LiH₅⁷⁺ as a pentagonal pyramid: a lower bound from the local energy, built term by term

An electron moves around these fixed nuclei, with positions (x, y, z) in bohr:
  1: charge 3 at (0, 0, 0.052)
  2: charge 1 at (0.51, 0, −0.278)
  3: charge 1 at (0.158, 0.485, −0.278)
  4: charge 1 at (−0.413, 0.3, −0.278)
  5: charge 1 at (−0.413, −0.3, −0.278)
  6: charge 1 at (0.158, −0.485, −0.278)
E is the ground-state energy. In atomic units, without the constant repulsion between the nuclei, H = −∇²/2 + V, where V is the sum over the nuclei of −(charge)/(distance from the nucleus). Write Δ for ∇².
A variational calculation with many Gaussians gives E ≈ −12.675 (computed). The task is to prove a lower bound without a basis set.

Terms that are alike share a coefficient, and are written as sums:
  Σ is over all the nuclei
  Σ_A is over nucleus 1
  Σ_B is over nuclei 2, 3, 4, 5 and 6
  Σ_K is over the pairs (1, 2), (1, 3), (1, 4), (1, 5) and (1, 6), 0.61 apart
  Σ_L is over the pairs (2, 3), (2, 6), (3, 4), (4, 5) and (5, 6), 0.60 apart
  Σ_T is over the triples (1, 2, 3), (1, 2, 6), (1, 3, 4), (1, 4, 5) and (1, 5, 6)
Inside a sum, a, b and d are the electron's distances from the first, second and third nucleus. So |∇a| = 1 and Δa = 2/a, and c = ∇a·∇b is the cosine of the angle between the directions to the two nuclei. Also r² = x² + y² + z².

The local energy of φ = exp(−S) is
  W = Hφ/φ = V + ΔS/2 − |∇S|²/2.
For any state ψ, integration by parts gives ⟨ψ|H − W|ψ⟩ = ∫|∇ψ − ψ∇φ/φ|²/2 ≥ 0, so E ≥ inf W (Barta's inequality). Here S must be finite inside the region. It may have cusps, but no kink across a surface, which would add a delta function to W. W is concave in the coefficients of S, so optimizing them is a convex problem with one constraint for each configuration, and only a few constraints are active. Adding a multiple of f to S changes W at the rate Δf/2 − ∇S·∇f. It can raise the best bound by at most its coefficient times the sum of these rates, weighted by the active constraints' Lagrange multipliers. Limits are for ε → 0⁺. Where W diverges, the constraint is that its leading coefficient is not negative, and the rates are those of that coefficient. The rates use the printed coefficients. Multipliers and optimized values are only computed. The multipliers add up to 1, apart from those where W diverges, and negligible ones are left out. “Proved” means that W ≥ the bound was verified for all configurations by interval arithmetic on boxes, with 1/r as a coordinate far away, and with each pole bounded through its coefficient. Proved bounds are rounded down, and the gaps and their percentages come from the bounds and E as printed.

Start with S = α Σ_A(a) + β Σ_B(a), a product of orbitals on all the nuclei. W's poles at the nuclei must not be negative, so α ≥ 3 and β ≥ 1. But far away all the ∇a are parallel, so |∇S|² tends to at least 64, and the best bound is only −32. S needs each cusp only near its own nucleus.

Each new term comes from a scan of simple ones, with additive constants sized from the variational calculation. Every candidate in turn is added, with all the coefficients roughly optimized, and one is picked by how close its bound comes to the computed E, with a penalty for a long formula. The other candidates shown are sampled afterwards, favouring those that gain, but leaving out any that beat it or nearly tie. Pairs of the candidates shown are tried too, though some may be skipped. A pair is kept only if it looks clearly better than those tried that include the term picked and have no tiny coefficient. The search also tries dropping a term that it added earlier, or changing any additive constant in it. These tries are reported only when they are adopted.

Round 1. About 160 candidates are tried for a term γf, including these:
  f = Σ_K(ln(a² + b²)), Δf = Σ_K(12/(a² + b²) − 4a²/(a² + b²)² − 4b²/(a² + b²)² − 8abc/(a² + b²)²).
  f = z/(0.05 + r²)², Δf = 24r²z/(0.05 + r²)⁴ − 20z/(0.05 + r²)³.
  f = Σ_L(ln(a + b)), Δf = Σ_L(2/(a(a + b)) + 2/(b(a + b)) − 2(1 + c)/(a + b)²).
  f = ln(Σ(exp(−3a))), for which, with m for the sum, ∇m = Σ((−3 exp(−3a))∇a), Δm = Σ((9 − 6/a) exp(−3a)) and Δf = Δm/m − |∇m|²/m².
  f = Σ_T(abd/(a + b + d)³).
  f = ln(10 Σ_A(exp(−2.5a)) + Σ_B(exp(−2.5a))).
With all the coefficients optimized again:
  f | best γ | bound
  Σ_K(ln(a² + b²)) | no gain (meaning under about 1% of what is left to gain)
  z/(0.05 + r²)² | no gain
  Σ_L(ln(a + b)) | 0.93 | −18.14
  ln(Σ(exp(−3a))) | −0.47 | −13.45
  Σ_T(abd/(a + b + d)³) | 2.8 | −14.91
  ln(10 Σ_A(exp(−2.5a)) + Σ_B(exp(−2.5a))) | −1.4 | −13.02
Keep ln(10 Σ_A(exp(−2.5a)) + Σ_B(exp(−2.5a))), so that S = α Σ_A(a) + β Σ_B(a) + γ ln(10 Σ_A(exp(−2.5a)) + Σ_B(exp(−2.5a))).
With γ = −1.4, β = 0.18 and α = −0.06, E ≥ −13.04 is proved, which leaves a gap of 0.37 to the computed E.
At the optimum, the active constraints are:
  (1) (0.35, 0.24, −0.12), 0.33 from nucleus 2: multiplier 0.7
  (2) (0, 0, 0.22), 0.17 from nucleus 1: multiplier 0.27
  (3) (0.45, 0, −0.07), 0.22 from nucleus 2: multiplier 0.03

Round 2. About 150 candidates are tried for a term δf, including these:
  f = Σ_K(ln(0.5 + (a − b)²)), Δf = Σ_K(4(a − b)/(a(0.5 + (a − b)²)) − 4(a − b)/(b(0.5 + (a − b)²)) + 4(1 − c)/(0.5 + (a − b)²) + 8(a − b)²(c − 1)/(0.5 + (a − b)²)²).
  f = Σ_K(ln(0.2 + (a − b)²)), Δf = Σ_K(4(a − b)/(a(0.2 + (a − b)²)) − 4(a − b)/(b(0.2 + (a − b)²)) + 4(1 − c)/(0.2 + (a − b)²) + 8(a − b)²(c − 1)/(0.2 + (a − b)²)²).
  f = Σ_K(a/(1 + b)), Δf = Σ_K(2/(a(1 + b)) − 2a/(b(1 + b)²) − 2c/(1 + b)² + 2a/(1 + b)³).
One more from the sample is left out, because its weighted sum of rates is unreliable.
With all the coefficients optimized again:
  f | rates at (1), (2), (3) | weighted sum | best δ | bound
  Σ_K(ln(0.5 + (a − b)²)) | 4.8, −22, 1.8 | −2.5 | −0.018 | −13.01
  Σ_K(ln(0.2 + (a − b)²)) | 8.5, −38, 1.3 | −4.3 | −0.0024 | −13.02
  Σ_K(a/(1 + b)) | −3.1, 5.2, −3.1 | −0.86 | −0.24 | −12.84
Keep Σ_K(a/(1 + b)), so that S = α Σ_A(a) + β Σ_B(a) + γ ln(10 Σ_A(exp(−2.5a)) + Σ_B(exp(−2.5a))) + δ Σ_K(a/(1 + b)).
With δ = −0.24, γ = −1.3, β = 0.163 and α = 0.828, E ≥ −12.841 is proved, which leaves a gap of 0.17.
At the optimum, the active constraints are:
  (1) (0.39, 0, −0.06), 0.25 from nucleus 2: multiplier 0.73
  (2) (0.94, 0, −0.32), 0.43 from nucleus 2: multiplier 0.15
  (3) (0, 0, 0.12), 0.068 from nucleus 1: multiplier 0.07
  (4) (0.29, 0.19, −0.1), 0.34 from nucleus 2: multiplier 0.05

Round 3. About 150 candidates are tried for a term ηf, including these:
  f = Σ_K(a/(0.1 + b)), Δf = Σ_K(2/(a(0.1 + b)) − 2a/(b(0.1 + b)²) − 2c/(0.1 + b)² + 2a/(0.1 + b)³).
  f = Σ_K((a − b)³), Δf = Σ_K(−6a²/b + 30a + 6b²/a − 30b − 12ac + 12bc).
  f = ln(2 Σ_A(exp(−2.5a)) + Σ_B(exp(−2.5a))).
  f = Σ_K(ab/(1 + a + b)), Δf = Σ_K(2a/(b(1 + a + b)) + 2b/(a(1 + a + b)) + 2c/(1 + a + b) − 2a(2 + c)/(1 + a + b)² − 2b(2 + c)/(1 + a + b)² + 4ab(1 + c)/(1 + a + b)³).
  f = Σ_K((a − b)²), Δf = Σ_K(12 − 4a/b − 4b/a − 4c).
  f = Σ_L(1/(a² + b²)), Δf = Σ_L(−12/(a² + b²)² + 8a²/(a² + b²)³ + 8b²/(a² + b²)³ + 16abc/(a² + b²)³).
  f = Σ_K(ln(0.5 + (a − b)²)).
With all the coefficients optimized again:
  f | rates at (1), (2), (3), (4) | weighted sum | best η | bound
  Σ_K(a/(0.1 + b)) | −3.1, 1.7, 69, −1.2 | 2.8 | 0.0025 | −12.831
  Σ_K((a − b)³) | 0.22, −1.2, 52, −0.67 | 3.6 | 0.016 | −12.804
  ln(2 Σ_A(exp(−2.5a)) + Σ_B(exp(−2.5a))) | −0.85, 6.8, −16, −0.60 | −0.75 | −0.074 | −12.816
  Σ_K(ab/(1 + a + b)) | −0.077, −6.8, 20, 0.16 | 0.33 | 0.14 | −12.826
  Σ_K((a − b)²) | 3.4, −0.82, −64, 5.3 | −1.9 | −0.024 | −12.816
  Σ_L(1/(a² + b²)) | 5.7, 28, 44, −54 | 8.7 | no gain
  Σ_K(ln(0.5 + (a − b)²)) | 5.4, −0.90, −80, 9.3 | −1.3 | no gain
Keep Σ_K((a − b)³), so that S = α Σ_A(a) + β Σ_B(a) + γ ln(10 Σ_A(exp(−2.5a)) + Σ_B(exp(−2.5a))) + δ Σ_K(a/(1 + b)) + η Σ_K((a − b)³).
With η = 0.016, δ = −0.22, γ = −1.23, β = 0.177 and α = 0.868, E ≥ −12.807 is proved, which leaves a gap of 0.13.
At the optimum, the active constraints are:
  (1) (0.71, 0, −0.13), 0.25 from nucleus 2: multiplier 0.36
  (2) (0.23, 0.16, −0.11), 0.32 from nucleus 1: multiplier 0.31
  (3) (0.04, 0, −0.22), 0.27 from nucleus 1: multiplier 0.15
  (4) (0, 0, 0.19), 0.14 from nucleus 1: multiplier 0.15
  (5) (0.39, 0, −0.05), 0.26 from nucleus 2: multiplier 0.03

Round 4. About 140 candidates are tried for a term ζf, including these:
  f = Σ_K(ln(a + b)), Δf = Σ_K(2/(a(a + b)) + 2/(b(a + b)) − 2(1 + c)/(a + b)²).
  f = Σ_K((a − b)²).
  f = Σ_B(ln(0.1 + a)), Δf = Σ_B(2/(a(0.1 + a)) − 1/(0.1 + a)²).
  f = Σ_A(ln(0.1 + a)), Δf = Σ_A(2/(a(0.1 + a)) − 1/(0.1 + a)²).
With all the coefficients optimized again:
  f | rates at (1), (2), (3), (4), (5) | weighted sum | best ζ | bound
  Σ_K(ln(a + b)) | −17, 7.4, 15, 1.4, −1.0 | −1.4 | −0.021 | −12.788
  Σ_K((a − b)²) | −1.4, 7.2, 13, −22, 3.4 | 0.48 | 0.088 | −12.775
  Σ_B(ln(0.1 + a)) | −13, 8.8, 11, −11, 5.0 | −1.8 | −0.011 | −12.796
  Σ_A(ln(0.1 + a)) | −3.6, −1.5, −0.21, 5.5, −2.5 | −1.0 | −0.0067 | −12.799
Keep Σ_K((a − b)²), so that S = α Σ_A(a) + β Σ_B(a) + γ ln(10 Σ_A(exp(−2.5a)) + Σ_B(exp(−2.5a))) + δ Σ_K(a/(1 + b)) + η Σ_K((a − b)³) + ζ Σ_K((a − b)²).
With ζ = 0.09, η = 0.064, δ = −0.23, γ = −1.6, β = 0.093 and α = 0.363, E ≥ −12.779 is proved, which leaves a gap of 0.10.

So far, S = 0.363 Σ_A(a) + 0.093 Σ_B(a) − 1.6 ln(10 Σ_A(exp(−2.5a)) + Σ_B(exp(−2.5a))) − 0.23 Σ_K(a/(1 + b)) + 0.064 Σ_K((a − b)³) + 0.09 Σ_K((a − b)²)
gives E ≥ −12.779. The gap is 0.82% of the binding energy, −E.

The search went further. Those steps are left out, as each gained little or was not proved, but they did lead to a better bound. The best one proved is E ≥ −12.766, which leaves a gap of 0.091, and comes from
  S = 0.426 Σ_A(a) + 0.089 Σ_B(a) − 1.52 ln(10 Σ_A(exp(−2.5a)) + Σ_B(exp(−2.5a))) − 0.21 Σ_K(a/(1 + b)) + 0.06 Σ_K((a − b)³) + 0.08 Σ_K((a − b)²) − 0.07 ln(Σ(1/(0.3 + a²))).